Bounds on the magnetization curve of the spin-1 Heisenberg antiferromagnet on the J₁–J₂ body-centred cubic lattice, J = (1, 1)

Spins 1 sit on the infinite J₁–J₂ body-centred cubic lattice. Its 3D cell has one site (A), and A(1,0,0) is A shifted by (1,0,0) cells. Each cell's seven bonds form two symmetry classes:
class 1, J₁ = 1: A–A(1,0,0), A–A(0,1,0), A–A(0,0,1), A–A(1,1,1) (first neighbours, making a connected net)
class 2, J₂ = 1: A–A(1,1,0), A–A(1,0,1), A–A(0,1,1) (second neighbours, making separate nets)
H = Σ J Sᵢ·Sⱼ − h Σ Sᶻᵢ counts each bond once, with ħ = 1. Bound the ground-state energy per site e at every h ≥ 0, and the field h* at which all spins become polarized.

Decimal bounds and ranges are rounded outwards (lower ends down, upper ends up). Gaps come from the rounded bounds.

Let c₁, c₂ be the mean of ⟨S·S⟩ over each class, and m that of ⟨Sᶻ⟩. Then e = 4c₁ + 3c₂ − hm. A piece with total spin T has Tᶻ ≤ T, so any rising line under its levels, plotted against T, is an operator inequality in Tᶻ. Averaged over the piece's symmetry copies, it holds for these means in any state. S₁, S₂, … are a piece's spins as listed, and a sum of spins shares its letter with its quantum number.

The bond A–A(1,0,0) has levels −2, −1, 1 at T = 0, 1, 2, so c₁ ≥ max[−2, 2m − 2, 4m − 3].
The bond A–A(1,1,0) likewise gives c₂ ≥ max[−2, 2m − 2, 4m − 3].
(a) On the complete multipartite graph of 1 + 1 + 2 + 2 sites {A, A(1,1,0), A(1,0,0), A(0,1,0), A(0,0,−1), A(1,1,1)}, K = S₃+S₄, L = S₅+S₆ and T = S₁+S₂+K+L give S₁·S₂ + S₁·K + S₁·L + S₂·K + S₂·L + K·L = (1/2)T(T+1) − (1/2)L(L+1) − (1/2)K(K+1) − 2. Its lowest level for each T is −8, −7, −5, −2, 2, 7, 13 at T = 0, 1, 2, 3, 4, 5, 6, and Tᶻ averages to 6m. So
  8c₁ + 5c₂ ≥ max[−8, 6m − 8, 12m − 9, 18m − 11, 24m − 14, 30m − 18, 36m − 23].

Minimizing e under these, with c₁ ≤ 1, c₂ ≤ 1 and |m| ≤ 1, gives a broken line:
h | optimal c₁, c₂ | optimal m | e ≥
0 to 4 | 1/4, −2 | 0 | −5
4 to 7 | 1/6, −5/3 | 1/6 | −13/3 − (1/6)h
7 to 10 | 5/24, −4/3 | 1/3 | −19/6 − (1/3)h
10 to 14 | 3/8, −1 | 1/2 | −3/2 − (1/2)h
14 to 17 | 11/24, −1/3 | 2/3 | 5/6 − (2/3)h
17 to 20 | 2/3, 1/3 | 5/6 | 11/3 − (5/6)h
above 20 | 1, 1 | 1 | 7 − h
As e is concave in h, and its slope is at least −1, only the corners need proof, each by a positive combination of the inequalities. For example:
  h = 0: e = (1/2)c₂ + (1/2)(8c₁ + 5c₂) ≥ −1 − 4 = −5
  h = 10: e = (1/2)(c₂ − 2m) + (1/2)(8c₁ + 5c₂ − 18m) ≥ −1 − 11/2 = −13/2
  h = 20: e = (1/2)(c₂ − 4m) + (1/2)(8c₁ + 5c₂ − 36m) ≥ −3/2 − 23/2 = −13

Trial states give upper bounds. In the cone state the spins have an azimuth advancing by 90°, 90° and 90° per cell along the axes, and one polar angle θ. So e ≤ −3 sin²θ + 7 cos²θ − h cos θ, which is least at cos θ = (1/20)h, up to 1.
State 1 has all spins up: c₁ = 1, c₂ = 1 and m = 1, so e ≤ 7 − h.

The pieces are added one at a time below. Gaps are relative to 3.000, the size of the trial energy at h = 0. The last column is what the inequalities allow once e is at most the trial energy, before that is rounded.
h | e ≥ from bonds | with (a) | e ≤ | gap | m over its saturated value
0 | −14.000 | −5.000 | −3.000 (cone) | 67% | ≤ 0.35
5 | −14.000 | −5.167 | −3.625 (cone) | 51% | ≤ 0.55
10 | −14.000 | −6.500 | −5.500 (cone) | 33% | 0.08 to 0.72
15 | −14.500 | −9.167 | −8.625 (cone) | 18% | 0.42 to 0.88

Above h = 20 the lower bound equals the polarized state's energy, so h* ≤ 20. The cone is lower than that state up to h = 20. So h* = 20 exactly.